A particle in a floor plan of twelve rectangles

· · · A ·
· · · B ·
· C · D E
F G H I J
K · L · ·

The columns are 2, 2, 2, 1 and 2 wide, and the rows, from the top, 2, 3, 2, 2 and 1 high. Bound the lowest eigenvalue λ of the continuum −∇² in the lettered region, with ψ = 0 on its walls. Which shared edges matter most to the lower bound?

Bounds are rounded outwards (lower ones down, upper ones up). Gaps and losses come from the printed bounds.

Enlarging the region lowers λ, so the enclosing 9×10 box gives λ ≥ π²(1/81 + 1/100) ≥ 0.2205. Rounding it into a disc of the same area 37 also lowers it (Faber–Krahn), so λ ≥ 2.4048²π/37 ≥ 0.4910. Along a wall-to-wall chord of length ℓ, the kinetic energy is at least π²/ℓ² per unit probability. Summed over the axis-parallel chords through a point, 1/ℓ² is 1/81 + 1/81 = 2/81 in I; 1/81 + 1/16 = 97/1296 in G and J; 1/81 + 1/9 = 10/81 in D, F and H; 1/16 + 1/9 = 25/144 in E; 1/16 + 1/4 = 5/16 in C; 1/9 + 1/4 = 13/36 in K and L; and no less in A and B. So λ ≥ 2π²/81 ≥ 0.2436.

The inscribed 3×4 rectangle DEIJ gives λ ≤ 25π²/144 ≤ 1.714. A better trial state mixes the normalized ground states of two rectangles, each extended by zero: u₁ on DEIJ (3×4, level 1.714) and u₂ on FGHIJ (9×2, level 2.590). Where they overlap, (∫uᵢuⱼ, ∫∇uᵢ·∇uⱼ) is (0.214, 0.159) for u₁u₂. These are rounded to the safe side, and ψ = 5u₁ + u₂ has ∫ψ² ≥ 28.14 and ∫|∇ψ|² ≤ 47.03, so λ ≤ 1.672.

Hersch's method gives each shared edge its own number p, and adds p∫ψ² over that edge to the energy on one side and −p∫ψ² on the other, which changes nothing in total. Each rectangle then separates into intervals with these Robin coefficients at their ends (∞ at walls), and λ is at least the lowest rectangle's level. The table gives each interval's two coefficients and its ground state, with rounded constants and coordinates measured within the rectangle, and adds up the exact levels, each rounded down.

rectangle | x ends: ground state | y ends: ground state | level ≥
A | (∞, ∞): sin(πx) | (−2.9, ∞): sinh(2.90(2−y)) | 9.869 − 8.410 = 1.459
B | (∞, ∞): sin(πx) | (−2.9, 2.9): exp(−2.9y) | 9.869 − 8.410 = 1.459
C | (∞, ∞): sin(πx/2) | (−1, ∞): sinh(0.958(2−y)) | 2.467 − 0.917 = 1.550
D | (∞, −0.3): sin(1.35x) | (−0.7, 2.9): sinh(0.632(2−y) + 0.22) | 1.829 − 0.399 = 1.430
E | (0.3, ∞): sin(0.940(2−x)) | (−0.1, ∞): sin(0.716(2−y)) | 0.883 + 0.512 = 1.395
F | (∞, −0.5): x | (1.3, ∞): sin(1.20(2−y)) | 1.436
G | (0.5, −0.2): sin(0.204x + 0.39) | (∞, 1): sin(1.14y) | 0.041 + 1.309 = 1.350
H | (0.2, −0.2): exp(0.2x) | (1.3, ∞): sin(1.20(2−y)) | −0.040 + 1.436 = 1.396
I | (0.2, 0): cos(0.433(1−x)) | (∞, 0.7): sin(1.07y) | 0.187 + 1.153 = 1.340
J | (0, ∞): cos(πx/4) | (∞, 0.1): sin(0.844y) | 0.616 + 0.712 = 1.328
K | (∞, ∞): sin(πx/2) | (∞, −1.3): sinh(0.978y) | 2.467 − 0.956 = 1.511
L | (∞, ∞): sin(πx/2) | (∞, −1.3): sinh(0.978y) | 2.467 − 0.956 = 1.511

Hence λ ≥ 1.328, set by J. Subdividing tightens this. Each row below uses the optimal p on its grid for the lower bound, and Rayleigh–Ritz with piecewise biquadratic functions for the upper one. Graded parts grow as 1:3:5:… from both ends.

parts per side | numbers p | functions | lower | upper | gap/upper | time
1 | 12 | 25 | 1.376 | 1.550 | 11% | 8 ms
2 equal | 72 | 145 | 1.441 | 1.531 | 5.9% | 20 ms
4 equal | 336 | 673 | 1.485 | 1.524 | 2.6% | 40 ms
8 equal | 1440 | 2881 | 1.504 | 1.521 | 1.1% | 0.1 s
8 graded | 1440 | 2881 | 1.5111 | 1.5193 | 0.54% | 0.1 s
16 graded | 5952 | 11905 | 1.5167 | 1.5190 | 0.15% | 0.6 s

The certificate's 1.328 closes 81% of the gap between Faber–Krahn's 0.4910 and the upper bound 1.5190.

The undivided rectangles give 1.376 with optimal p. Here one edge at a time is held at p = 0, a plain Neumann cut, and the others are re-optimized.

edge | size of its best p | λ ≥ | loss
H–L | 1.34 | 1.063 | 0.313
C–G | 1.08 | 1.134 | 0.242
D–I | 0.74 | 1.275 | 0.101
H–I | 0.26 | 1.300 | 0.076
F–K | 1.34 | 1.338 | 0.038
D–E | 0.29 | 1.340 | 0.036
F–G | 0.55 | 1.353 | 0.023
G–H | 0.23 | 1.354 | 0.022
B–D | 2.91 | 1.363 | 0.013
E–J | 0.11 | 1.366 | 0.010
I–J | 0.03 | 1.375 | 0.001
A–B | 2.91 | 1.376 | <0.001

The largest p, 2.91 at A–B (tied with one other), isn't the most needed: its two rectangles hold <0.1% of the best trial state, and those of H–L hold 10%.